A Delsarte–Yudin test of an extended cyclic code of length 40 and dimension 13 over GF(2) as a ground state of 1/(r² + 2) on S³⁹

N = 8192 classical particles lie on the unit sphere in ℝ⁴⁰, and r is the chord between two. The energy E sums 1/(r² + 2) over all 33550336 pairs, and E₀ is its minimum. The candidate is the sequences of length 39 over GF(2) that obey the linear recurrence with characteristic polynomial z¹³ + z¹² + z¹¹ + z⁷ + z⁴ + 1, each followed by its sum, with each symbol replaced by ±1 and the whole vector normalized.

Bounds are rounded outwards (lower ones down, upper ones up). Unlike other decimals, differences from a bound (also as percentages) use its printed value.

Words that differ in w places have the inner product 1 − (1/20)w. The code is linear, and listing it gives each word's partners as 156 at w = 12, 1911 at w = 16, 4056 at w = 20, 1911 at w = 24, 156 at w = 28, 1 at w = 40.

With t = x·y = 1 − r²/2, a pair has f(t) = 1/(4 − 2t). The zonal polynomials of S³⁹ are P₁ = t, P₂ = (40t² − 1)/39, P₃ = (14t³ − t)/13, P₄ = (616t⁴ − 84t² + 1)/533, P₅ = (2024t⁵ − 440t³ + 15t)/1599, P₆ = (32384t⁶ − 10120t⁴ + 660t² − 5)/22919, … Decimals are calculated from unrounded values, and then rounded.
t | partners n | f | P₂ | P₃ | P₄ | P₅
−1 | 1 | 1/6 | 1 | −1 | 1 | −1
−2/5 | 156 | 5/24 | 9/65 | −62/1625 | 2081/333125 | 1494/1665625
−1/5 | 1911 | 5/22 | 1/65 | 11/1625 | −859/333125 | −133/1665625
0 | 4056 | 1/4 | −1/39 | 0 | 1/533 | 0
1/5 | 1911 | 5/18 | 1/65 | −11/1625 | −859/333125 | 133/1665625
2/5 | 156 | 5/16 | 9/65 | 62/1625 | 2081/333125 | −1494/1665625
So E/N = ½ Σ n f = 90665/88. The candidate's structure factors S_k = 1 + Σ n P_k are S₁ = 0, S₂ = 0, S₃ = 0, S₄ = 43648/25625, S₅ = 0, S₆ = 1.9777, so it's a 3-design. Any configuration's S_k are sums of squares, and for h = Σ c_k P_k,
2E/N = 8192c₀ − h(1) + Σ n (f − h) + Σ_(k≥1) c_k S_k.
A bound needs h ≤ f and c₁, c₂, … ≥ 0.

In an ideal 5-design, the 8191 partners would have Σt = −1, Σt² = 1019/5, Σt³ = −1, Σt⁴ = 477/35, Σt⁵ = −1. Gauss quadrature puts them at the roots of 1974t³ + 210t² − 131t − 5, that is at −0.2996, −0.0368, 0.23, with weights 967.76, 5144.83, 2078.41. Let h touch f nearby. The divided differences of f at −1/3, −1/3, 0, 0, 1/4, 1/4 are
order 0: 3/14, 3/14, 1/4, 1/4, 2/7, 2/7
order 1: 9/98, 3/28, 1/8, 1/7, 8/49
order 2: 9/196, 3/56, 1/14, 4/49
order 3: 9/392, 3/98, 2/49
order 4: 9/686, 6/343
order 5: 18/2401
Newton's products expand as
t + 1/3 = 1/3 + P₁
(t + 1/3)² = 49/360 + (2/3) P₁ + (39/40) P₂
(t + 1/3)²t = 1/60 + (23/126) P₁ + (13/20) P₂ + (13/14) P₃
(t + 1/3)²t² = 23/5040 + (1/21) P₁ + (637/2640) P₂ + (13/21) P₃ + (533/616) P₄
(t + 1/3)²t²(t − 1/4) = 1/20160 + (23/5544) P₁ + (299/10560) P₂ + (871/5796) P₃ + (2665/7392) P₄ + (1599/2024) P₅
So h = 0.251590855 + 0.127295783 P₁ + 0.0630717315 P₂ + 0.030567459 P₃ + (20787/1479016) P₄ + (14391/2429812) P₅. The slack f − h = (18/2401)(t + 1/3)²t²(t − 1/4)²/(2 − t) is nonnegative on [−1, 1). Hence E₀/N ≥ (8192c₀ − h(1))/2 ≈ (8192 × 0.251590855 − 2365/4802)/2, and
1030.2698 ≤ E₀/N ≤ 1030.2841.

These bounds differ by 0.0143, which is 13% of the 0.108 saved over random positions. Of the slack, 6.1% comes from t = −1, 0.5% from t = −2/5, 3.3% from t = −1/5, 0.8% from t = 1/5, 5.0% from t = 2/5 and 84.3% from S₄.

Lower degrees give 1023.8 (degree 1, contacts at −0.0001), 1028.1 (degree 2, contacts at −1, 0.025), 1030.205 (degree 3, contacts at −0.16, 0.155) and 1030.251 (degree 4, contacts at −1, −0.136, 0.175).